Temple's inequality for a quartic-plus-sextic potential in three dimensions

A particle in three dimensions has H = −∇² + V with V = 2r⁶ − r⁴/4 (ħ²/2m = 1). E₀ is its lowest energy. Enclose E₀ from the mean and variance of H in simple states, with a proved bound on the next level.

Bounds are rounded outwards (lower ones down, upper ones up). Gaps and percentages come from the rounded numbers as printed.

The ground state has no node, so work among radial states. Here ∇²ψ = ψ″ + 2ψ′/r, with weight r².

Let E₁ be the next level in this sector. The harmonic potential V₀ = 9r² has levels eₙ = 3(4n + 3). Since
  V − V₀ + 31/4 = 2r⁶ − r⁴/4 − 9r² + 31/4 = (r² − 5/4)²(2r² + 15/4) + (r² − 11/8)² ≥ 0
min–max gives E₁ ≥ 21 − 31/4 = 53/4.

If E₁ ≥ ρ, then (H − E₀)(H − ρ) ≥ 0, so a state of mean energy η < ρ and variance σ² gives Temple's bounds η − σ²/(ρ − η) ≤ E₀ ≤ η. Take ρ = 53/4.

For ψ = φ = e^(−3r²/2), (H − 9)ψ = (2r⁶ − r⁴/4 − 9r²)φ. Averaging over the normalized φ², ⟨rⁿ⁺²⟩/⟨rⁿ⟩ = (n + 3)/6, so ⟨r²⟩ = 1/2, ⟨r⁴⟩ = 5/12, ⟨r⁶⟩ = 35/72, ⟨r⁸⟩ = 35/48, ⟨r¹⁰⟩ = 385/288 and ⟨r¹²⟩ = 5005/1728. Then
  (ψ, (H − 9)ψ) = ⟨2r⁶ − r⁴/4 − 9r²⟩ = 35/36 − 5/48 − 9/2 = −523/144
  ‖(H − 9)ψ‖² = ⟨4r¹² − r¹⁰ − 575r⁸/16 + 9r⁶/2 + 81r⁴⟩ = 5005/432 − 385/288 − 20125/768 + 35/16 + 135/4 = 138115/6912
so η = 9 − 523/144 = 773/144 and σ² = 138115/6912 − (523/144)² = 8801/1296. Thus E₀ ≥ 773/144 − (8801/1296)/(53/4 − 773/144) > 4.50.

So 4.50 ≤ E₀ ≤ 5.37, a gap of 17% of the zero-point energy (5.02). Numerically (uncertified) E₀ ≈ 5.019. On the same scale the lower bound misses it by 10%, and the upper by 7.0%. By Eckart's inequality this state has a squared overlap of at least (ρ − η)/(ρ − E₀) ≥ (1135/144)/(53/4 − 4.5) ≥ 0.9 with the true one.